Certifying the spin gap of the dianion of octatetraene in the Hubbard model

The neutral parent is C₈H₁₀, with the SMILES C=CC=CC=CC=C. Its eight carbons, numbered in that order, have one π orbital each, and the seven bonds are 1–2–…–8. The Hamiltonian is H = −t Σ hᵢⱼ + U Σ nᵢ↑nᵢ↓, where hᵢⱼ = Σσ (c†ᵢσ cⱼσ + h.c.) hops along a bond. Here t = 1 and U = 2, so energies are in units of t.

For 10 π electrons in this finite lattice model, E(S) is the lowest energy with total spin S. Which spin lies lowest, and by how much?

Bounds are rounded outwards (lower ones down, upper ones up). Gaps and percentages come from the rounded numbers.

The Hückel levels are ±1.879, ±1.532, ±1 and ±0.347, so 10 free electrons close a shell below a gap of 0.653. Atom by atom, the frontier orbitals are (0.46, −0.16, −0.41, 0.30, 0.30, −0.41, −0.16, 0.46) at 0.347 and (0.41, −0.41, 0, 0.41, −0.41, 0, 0.41, −0.41) at 1.

S | multiplets | free electrons | E(S) ≤ (numerical eigenvector)
0 | 1,176 | −8.82 | −2.995
1 | 1,512 | −8.17 | −2.570
2 | 420 | −6.29 | −1.301
3 | 28 | −3.41 | 0.589

The trial states suggest Δ = E(1) − E(0) ≈ 0.425, but a positive lower bound on Δ needs a lower bound on E(1) above −2.995. We minimize ⟨H⟩ over moments for which ⟨A†B⟩ is a positive semidefinite matrix, and verify the dual solution in interval arithmetic. The sector enters as ⟨A†Z⟩ = 0 for Z = Σnᵢ − 10 and the total Sᶻ − S and S⁺, which annihilate a multiplet's top state. Moments are averaged over the symmetry (1↔8, 2↔7, 3↔6, 4↔5). Rung 0 draws A and B from 1, cᵢσ, nᵢ, nᵢ↑nᵢ↓, cᵢ↑cᵢ↓ and the spins Sᵢ, and each later rung adds a family, all together with adjoints, spin-rotated images and i ↔ j.

rung | added | moments | seconds | E(0) ≥ | E(1) ≥ | Δ ≥ | Δ ≤
0 | – | 116 and 208 | 0.3 | −4.823 | −4.171 | −1.176 | 2.253
1 | nᵢ↓cᵢ↑ on the 8 atoms | 160 and 296 | 0.3 | −3.346 | −2.932 | 0.063 | 0.776
2 | Sᶻᵢcⱼ↑ + S⁻ᵢcⱼ↓ on the 7 bonds | 286 and 557 | 0.8 | −3.104 | −2.691 | 0.304 | 0.534
3 | Sᶻᵢcₖ↑ + S⁻ᵢcₖ↓ on the 6 pairs i, k two bonds apart | 444 and 912 | 1.7 | −3.071 | −2.661 | 0.334 | 0.501
4 | c†ᵢσ cⱼσ′ and cᵢσ cⱼσ′ on the 7 bonds | 571 and 1242 | 3.4 | −3.064 | −2.651 | 0.344 | 0.494
5 | nᵢcⱼ↑ on the 7 bonds | 795 and 1701 | 9.0 | −3.045 | −2.619 | 0.376 | 0.475
6 | c†ⱼ↓cᵢ↑cᵢ↓ on the 7 bonds | 1080 and 2276 | 17 | −3.022 | −2.598 | 0.397 | 0.452

Rung 1 is the first to prove Δ > 0, and the last bracket is 13% as wide as the expected gap. For the other spins, rung 0 without the condition on S⁺ gives E(S) ≥ −2.291 for all S ≥ 2. So the ground state is a singlet, and these bounds put every other spin at least 0.397 higher. Here the sectors are small enough for verified Cholesky factorizations of H − E. With the numerical eigenvectors they give −2.9959 ≤ E(0) ≤ −2.9958 and −2.5706 ≤ E(1) ≤ −2.5705, so 0.4252 ≤ Δ ≤ 0.4254. The differences of each rung's two lower bounds, 0.414, 0.413, 0.410, 0.413, 0.426 and 0.424 from rung 1 on, are only estimates. At rung 5, a rotation-invariant mixture with only ⟨S²⟩ ≥ 2 has 795 moments and gives E(1) ≥ −2.957, a loss of 0.338. Keeping Sᶻ = 1 but dropping the condition on S⁺ gives −2.619, with no loss at these digits.

Some uncertified moments at rung 6, beside the symmetry-averaged trial states', are:

moment | S = 0, optimum | S = 0, trial | S = 1, optimum | S = 1, trial
⟨Sᶻ₁⟩ | 0.000 | 0.000 | 0.233 | 0.237
⟨Sᶻ₂⟩ | 0.000 | 0.000 | 0.069 | 0.064
⟨Sᶻ₃⟩ | 0.000 | 0.000 | 0.071 | 0.069
⟨Sᶻ₄⟩ | 0.000 | 0.000 | 0.126 | 0.130
⟨h₁₂⟩ | 1.354 | 1.370 | 1.158 | 1.169
⟨h₂₃⟩ | 1.159 | 1.160 | 1.090 | 1.092
⟨h₃₄⟩ | 1.026 | 1.012 | 1.192 | 1.205
⟨h₄₅⟩ | 1.277 | 1.296 | 0.897 | 0.868
electrons per orbital at −0.347 | 1.949 | 1.953 | 1.929 | 1.950
electrons per orbital at 0.347 | 1.885 | 1.927 | 1.043 | 1.024
electrons per orbital at 1.000 | 0.145 | 0.109 | 0.996 | 1.007
electrons per orbital at 1.532 | 0.071 | 0.065 | 0.074 | 0.063

For other values of U the first rungs give these lower bounds on Δ.

U | E(0) ≤ | E(1) ≤ | difference | rung 1 | rung 2 | rung 3 | rung 4 | rung 5 | rung 6
1 | −5.790 | −5.273 | 0.517 | 0.400 | 0.475 | 0.486 | 0.490 | 0.502 | 0.509
4 | 2.070 | 2.377 | 0.307 | −0.521 | 0.042 | 0.096 | 0.116 | 0.187 | 0.224
8 | 11.094 | 11.283 | 0.189 | −1.152 | −0.236 | −0.158 | −0.136 | −0.005 | 0.041
16 | 27.792 | 27.894 | 0.102 | −1.588 | −0.451 | −0.350 | −0.336 | −0.136 | −0.078